A Delsarte–Yudin test of an eigenspace embedding of the Schläfli graph as a ground state of 1/r⁶ on S⁵

N = 27 classical particles lie on the unit sphere in ℝ⁶, and r is the chord between two. The energy E sums 1/r⁶ over all 351 pairs, and E₀ is its minimum. The candidate is the vertices of the Schläfli graph, which is distance-regular with intersection array {16, 5; 1, 8}, projected on the eigenspace 4 of its adjacency matrix and normalized.

Bounds are rounded outwards (lower ones down, upper ones up).

A vertex has 16, 10 others at graph distances 1, 2. The eigenvalue equation for the inner products t_i at distance i reads 16t₁ = 4, 1 + 10t₁ + 5t₂ = 4t₁, so they are 1/4, −1/2. Their squares sum to 9/2 over all vertices, which confirms the dimension 27/(9/2) = 6.

With t = x·y = 1 − r²/2, a pair has f(t) = 1/(2 − 2t)³. The zonal polynomials of S⁵ are P₁ = t, P₂ = (6t² − 1)/5, P₃ = (8t³ − 3t)/5, P₄ = (80t⁴ − 48t² + 3)/35, P₅ = (24t⁵ − 20t³ + 3t)/7, … Decimals are calculated from unrounded values, and then rounded.
t | partners n | f | P₂ | P₃ | P₄ | P₅
−1/2 | 10 | 1/27 | 1/10 | 1/10 | −4/35 | 1/28
1/4 | 16 | 8/27 | −1/8 | −1/8 | 1/112 | 59/896
So E/N = ½ Σ n f = 23/9. The candidate's structure factors S_k = 1 + Σ n P_k are S₁ = 0, S₂ = 0, S₃ = 0, S₄ = 0, S₅ = 135/56, so it's a 4-design. Any configuration's S_k are sums of squares, and for h = Σ c_k P_k,
2E/N = 27c₀ − h(1) + Σ n (f − h) + Σ_(k≥1) c_k S_k.
A bound needs h ≤ f and c₁, c₂, … ≥ 0.

Equality needs h to touch f at each of the candidate's values of t, tangentially. That takes degree 3, which the design's strength covers. The divided differences of f at −1/2, −1/2, 1/4, 1/4 are
order 0: 1/27, 1/27, 8/27, 8/27
order 1: 2/27, 28/81, 32/27
order 2: 88/243, 272/243
order 3: 736/729
Newton's products expand as
t + 1/2 = 1/2 + P₁
(t + 1/2)² = 5/12 + P₁ + (5/6) P₂
(t + 1/2)²(t − 1/4) = 1/16 + (3/8) P₁ + (5/8) P₂ + (5/8) P₃
So h = 70/243 + (22/27) P₁ + (680/729) P₂ + (460/729) P₃. The slack f − h = (8/729)(t + 1/2)²(t − 1/4)²(137 − 220t + 92t²)/(1 − t)³ is nonnegative on [−1, 1).

Hence E₀/N ≥ (27c₀ − h(1))/2 = (27 × 70/243 − 8/3)/2. Both slack sums vanish exactly on the candidate, so it is a ground state, and 2.55555 ≤ E₀/N ≤ 2.55556. Newton's products have no negative coefficient on P₁, P₂, …, so the proof works for every f with nonnegative derivatives: the candidate is universally optimal in Cohn and Kumar's sense.

Lower degrees give 1.4 (degree 1, contacts at −0.038) and 1.97 (degree 2, contacts at −1, 0.1).